Exactly solvable pieces for the spin-3/2 Heisenberg model on a bond-depleted body-centred cubic lattice, J = (1, 1, 1/2)

Spins 3/2 sit on an infinite body-centred cubic lattice with 1/8 of its bonds removed. Its 3D cell has four sites (A1, A2, B1, B2), and B1(1,1,0) is B1 shifted by (1,1,0) cells. Each cell's 14 bonds form three symmetry classes:
class 1, J₁ = 1: A1–B1, A1–B1(1,1,0), A1–B2, A1–B2(−1,−1,0), A2–B1, A2–B1(1,1,0), A2–B2(0,0,1), A2–B2(−1,−1,1) (making sheets)
class 2, J₂ = 1: A1–A1(1,0,0), A1–A1(0,1,0), A2–A2(1,0,0), A2–A2(0,1,0) (making sheets)
class 3, J₃ = 1/2: B1–B1(0,1,0), B2–B2(1,0,0) (making chains)
H = Σ J Sᵢ·Sⱼ counts each bond once, with ħ = 1. Bound the ground-state energy per site, e.

Decimal bounds are rounded outwards (lower ones down, upper ones up). Gaps and percentages come from the printed numbers.

Let cₖ be the mean of ⟨S·S⟩ over class k. The classes have 2, 1 and 1/2 bonds per site, so e = 2c₁ + c₂ + (1/4)c₃. An operator inequality on a small piece, averaged over its symmetry copies, constrains c₁, c₂ and c₃ in any state. Minimizing e under such constraints gives a lower bound. A piece's sites are numbered as listed, and a sum of spins shares its letter with its quantum number.

Single bonds allow −15/4 ≤ c₁, c₂, c₃ ≤ 9/4, so e ≥ −195/16, with the optimum c = (−15/4, −15/4, −15/4).

Stars.
(a) On the four-arm star {A1, B1, B2, B1(1,1,0), B2(−1,−1,0)}, K = S₂+S₃+S₄+S₅ and T = S₁+K give S₁·K = (1/2)T(T+1) − (1/2)K(K+1) − 15/8, with minimum −21/2 at (K, T) = (6, 9/2) (next −9 at (5, 7/2), then −15/2 at (4, 5/2)). Its four bonds of class 1 give 4c₁ ≥ −21/2, which the last optimum's −15 violates.
(b) On the six-arm star {B1, A1, A2, B1(0,1,0), B1(0,−1,0), A1(−1,−1,0), A2(−1,−1,0)}, K = S₂+…+S₇ and T = S₁+K give S₁·K = (1/2)T(T+1) − (1/2)K(K+1) − 15/8, with minimum −15 at (K, T) = (9, 15/2) (next −27/2 at (8, 13/2), then −12 at (7, 11/2)). Its bonds 1–2, 1–3, 1–6, 1–7 (class 1) and 1–4, 1–5 (class 3) give 4c₁ + 2c₃ ≥ −15, which the last optimum's −45/2 violates.
(c) On the eight-arm star {A1, B1, B2, A1(1,0,0), A1(−1,0,0), A1(0,1,0), A1(0,−1,0), B1(1,1,0), B2(−1,−1,0)}, K = S₂+…+S₉ and T = S₁+K give S₁·K = (1/2)T(T+1) − (1/2)K(K+1) − 15/8, with minimum −39/2 at (K, T) = (12, 21/2) (next −18 at (11, 19/2), then −33/2 at (10, 17/2)). Its bonds 1–2, 1–3, 1–8, 1–9 (class 1) and 1–4, 1–5, 1–6, 1–7 (class 2) give 4c₁ + 4c₂ ≥ −39/2, which the last optimum's −30 violates.
By (a), (b) and (c), e = (1/8)(4c₁) + (1/8)(4c₁ + 2c₃) + (1/4)(4c₁ + 4c₂) ≥ −21/16 − 15/8 − 39/8 = −129/16, now at c = (−21/8, −9/4, −9/4).

Complete multipartite pieces.
(d) On the square {A1, A2, B1, B1(1,1,0)} (opposite corners first), K = S₁+S₂, L = S₃+S₄ and T = K+L give K·L = (1/2)T(T+1) − (1/2)L(L+1) − (1/2)K(K+1), with minimum −12 at (K, L, T) = (3, 3, 0) (next −11 at (3, 3, 1)). Its four bonds of class 1 give 4c₁ ≥ −12, which the last optimum's −21/2 satisfies.
They gain nothing, as c = (−21/8, −9/4, −9/4) still satisfies all 7 inequalities kept for these pieces. The others aren't listed here.

Trial states give upper bounds.
Put B1 and B2 down and A1 and A2 up, reversing with each step along the first or second axis. Then 8 of 8, 4 of 4 and 2 of 2 bonds are antiparallel, so c = (−9/4, −9/4, −9/4) and e ≤ −117/16 = −7.3125.
On each antiparallel bond, with i up and j down, now apply exp(−2iθ SˣᵢSʸⱼ), and write s = sin θ, u = cos θ. These gates commute, and a partner of spin S shortens a site's mean spin by u^(2S). Summing 2S over a site's partners gives m = 24 (A1, A2) and 18 (B1, B2). With g = uᵐ⁻¹, a gated bond's ⟨S·S⟩ is multiplied by gᵢgⱼ + s(gᵢ + gⱼ):
  c₁ = −(9/4)u⁴⁰ − (9/4)su¹⁷ − (9/4)su²³
  c₂ = −(9/4)u⁴⁶ − (9/2)su²³
  c₃ = −(9/4)u³⁴ − (9/2)su¹⁷
At s = 0.05, c ≈ (−2.3596, −2.3427, −2.3765) and e ≤ −7.6560.

Each row keeps the pieces above it, except in the last column. Gaps run from the exact fractions above to the −7.6560 of the gated state, relative to its magnitude.
pieces added | inequalities kept for these pieces (the strongest for each left side) | e ≥ | gap | e ≥ from these and single bonds
single bonds | 6 | −12.1875 | 59% | −12.1875
stars | 12 | −8.0625 | 5.3% | −8.0625
complete multipartite pieces | 7 | −8.0625 | 5.3% | −9.0000
The last column also rests on:
  3c₁ + 2c₂ + c₃ ≥ −33/2, from equal weights on the complete bipartite graph of 2 + 3 sites {A1, B1(1,0,0), A1(1,0,0), A1(0,−1,0), B1(1,1,0)}
  4c₁ + 2c₂ ≥ −33/2, from equal weights on the complete bipartite graph of 2 + 3 sites {A1, A1(1,1,0), B2, A1(1,0,0), B1(1,1,0)}
  for complete multipartite pieces, e = (1/16)(4c₁) + (1/4)(3c₁ + 2c₂ + c₃) + (1/4)(4c₁ + 2c₂) ≥ −3/4 − 33/8 − 33/8 = −9
Of the inequalities kept in all rows together, 13 aren't printed above, as no bound in the table needs them.

So −8.0625 ≤ e ≤ −7.6560. The gated state leaves slack 1.0616 in (a), 0.8086 in (b) and 0.6908 in (c). Multiplied by 1/8, 1/8 and 1/4, that is 33%, 25% and 42% of the gap of 0.4065. With e ≤ −7.6560, single bonds and the lettered inequalities force −2.625 ≤ c₁ ≤ −1.843; −3.032 ≤ c₂ ≤ −1.843; c₃ ≤ −0.624.

Varying J₂ alone also uses:
  4c₂ ≥ −21/2, from equal weights on the four-arm star {A1, A1(1,0,0), A1(−1,0,0), A1(0,1,0), A1(0,−1,0)}
The bound is then a broken line:
J₂ | optimal c | e ≥
0 to 3/2 | (−21/8, −9/4, −9/4) | −93/16 − (9/4)J₂
3/2 to 2 | (−9/4, −21/8, −3) | −21/4 − (21/8)J₂